Weighted Anderson clusters for the spin-(2, 1, 1) Heisenberg AB₂ chain with biquadratic exchange

Each cell n ∈ ℤ has spins aₙ, bₙ and cₙ of lengths 2, 1 and 1 (ħ = 1), and

H = Σₙ [aₙ·bₙ + aₙ·cₙ + bₙ·aₙ₊₁ + cₙ·aₙ₊₁ + 0.5 [(aₙ·bₙ)² + (aₙ·cₙ)² + (bₙ·aₙ₊₁)² + (cₙ·aₙ₊₁)²]].

Bound the ground-state energy per cell, e, by sharing each coupling among its copies in a finite cluster, equally and then optimally.

Gaps come from the printed, rounded bounds.

If the translates of K add up to H, then e is at least K's lowest level. All bounds are verified and rounded outwards. On the consecutive sites a₁, b₁, c₁, a₂ (written a₁…a₂), equal shares give

K = a₁·b₁ + a₁·c₁ + b₁·a₂ + c₁·a₂ + (1/2) [(a₁·b₁)² + (a₁·c₁)² + (b₁·a₂)² + (c₁·a₂)²].

For total spin 0, with a₁ + b₁ of length 1, 2 or 3, the matrix is [[48/5, −4√15/5, √21/5], [−4√15/5, 0, √35/5], [√21/5, √35/5, 52/5]]. The lowest sectors of K begin at 5 − √37 ≈ −1.083 for total spin 0 (3 multiplets), −0.094 for 1 (7), 1.858 for 2 (9), 2 for 3 (8) and 1.106 for 4 (6). So e ≥ −1.083.

On a₁…b₂, equal shares give

K = (1/2) [a₁·b₁ + a₂·b₂ + (a₁·c₁)² + (b₁·a₂)² + (c₁·a₂)²] + a₁·c₁ + b₁·a₂ + c₁·a₂ + (1/4) [(a₁·b₁)² + (a₂·b₂)²].

The lowest sectors of K begin at −0.103 for total spin 0 (7 multiplets), −0.416 for 1 (19), 0.497 for 2 (24), 1.235 for 3 (23) and 1.062 for 4 (17). So e ≥ −0.416.

The lowest multiplet has ⟨a₁·b₁⟩ = −1.13 and ⟨a₂·b₂⟩ = −1.32; ⟨(a₁·b₁)²⟩ = 1.98 and ⟨(a₂·b₂)²⟩ = 3.76. To first order, moving part of a positive coupling to a copy with a higher mean raises the level, though the joint optimum need not follow this for every copy. Optimizing and rounding gives

K = 0.2 a₁·b₁ + 0.8 a₂·b₂ + a₁·c₁ + b₁·a₂ + c₁·a₂ + 0.05 (a₁·b₁)² + 0.45 (a₂·b₂)² + 0.5 (a₁·c₁)² + 0.5 (b₁·a₂)² + 0.5 (c₁·a₂)².

The lowest sectors of K begin at −0.213 for total spin 0, −0.2431 for 1, 0.196 for 2 and 0.662 for 3. So e ≥ −0.244.

Matrix-product states of bond dimension χ give e ≤ 2.048 (χ = 2), 1.213 (χ = 4), 1.006 (χ = 8), 0.888 (χ = 16), 0.848 (χ = 32) and 0.840 (χ = 48). For 7 of the 10 clusters tried, picked by their results, the table has the lower bound with equal shares, that level's total spin, and the bound with optimized shares. A gap is the distance to 0.840 as a fraction of that bound's depth below the infinite-temperature energy of 8.

cluster | spins | states | equal shares | total spin | gap | optimized | gap | time
a₁…a₂ | 4 | 225 | −1.083 | 0 | 27% | −1.083 | 27% | 0.01 s
b₁…c₂ | 5 | 405 | 0 | degenerate | 12% | 0 | 12% | 0.01 s
a₁…c₂ | 6 | 2025 | 0.200 | 2 | 8.9% | 0.463 | 5.3% | 0.1 s
b₁…a₃ | 6 | 2025 | 0.200 | 2 | 8.9% | 0.463 | 5.3% | 0.1 s
c₁…b₃ | 6 | 2025 | −0.165 | 0 | 14% | −0.140 | 14% | 0.1 s
a₁…a₃ | 7 | 10125 | 0.125 | 2 | 10% | 0.587 | 3.5% | 0.7 s
b₁…c₃ | 8 | 18225 | 0.589 | 2 | 3.5% | 0.624 | 3.0% | 0.8 s

So 0.624 ≤ e ≤ 0.840. The lower bound comes from the row b₁…c₃, by a separate certificate that is not printed. On b₁…a₃ optimizing gains 0.263. With the rest kept equal, reweighting bₙ·aₙ₊₁ and cₙ·aₙ₊₁ alone recovers 10% of the unrounded gain; (bₙ·aₙ₊₁)² and (cₙ·aₙ₊₁)² alone, 88% (separate gains need not add up).

On b₁…c₃, the rounded shares below, listed from left to right, prove e ≥ 0.622. This cluster's 0.624 in the table above uses the shares before rounding. At the optimum, some state of the lowest level gives all copies of a term one mean. The means are uncertified.

term | copies' means at equal shares | new shares | common mean at the optimum | trial state
aₙ·bₙ | −1.33, −1.31 | 0.61, 0.39 | −1.367 | −1.239
aₙ·cₙ | −1.33, −1.31 | 0.61, 0.39 | −1.367 | −1.239
bₙ·aₙ₊₁ | −1.31, −1.33 | 0.39, 0.61 | −1.367 | −1.239
cₙ·aₙ₊₁ | −1.31, −1.33 | 0.39, 0.61 | −1.367 | −1.239
(aₙ·bₙ)² | 3.23, 2.63 | 0.28, 0.22 | 3.047 | 2.894
(aₙ·cₙ)² | 3.23, 2.63 | 0.28, 0.22 | 3.047 | 2.903
(bₙ·aₙ₊₁)² | 2.63, 3.23 | 0.22, 0.28 | 3.047 | 2.903
(cₙ·aₙ₊₁)² | 2.63, 3.23 | 0.22, 0.28 | 3.047 | 2.894

With coupling J on (aₙ·bₙ)², (aₙ·cₙ)², (bₙ·aₙ₊₁)² and (cₙ·aₙ₊₁)², the cluster a₁…b₂ has these rounded best shares. The upper bounds use χ ≤ 16.

J | equal-share bound | shares of aₙ·bₙ | (aₙ·bₙ)² | e ≥ | e ≤
0.25 | −3 | 0.5, 0.5 | 0.125, 0.125 | −3 | −2.999999
0.75 | 1.499 | 0.3, 0.7 | 0.2, 0.55 | 1.671 | 3.286
1 | 3.239 | 0.3, 0.7 | 0.4, 0.6 | 3.359 | 5.251
1.5 | 6.510 | 0.241, 0.759 | 0.788, 0.712 | 6.523 | 8.957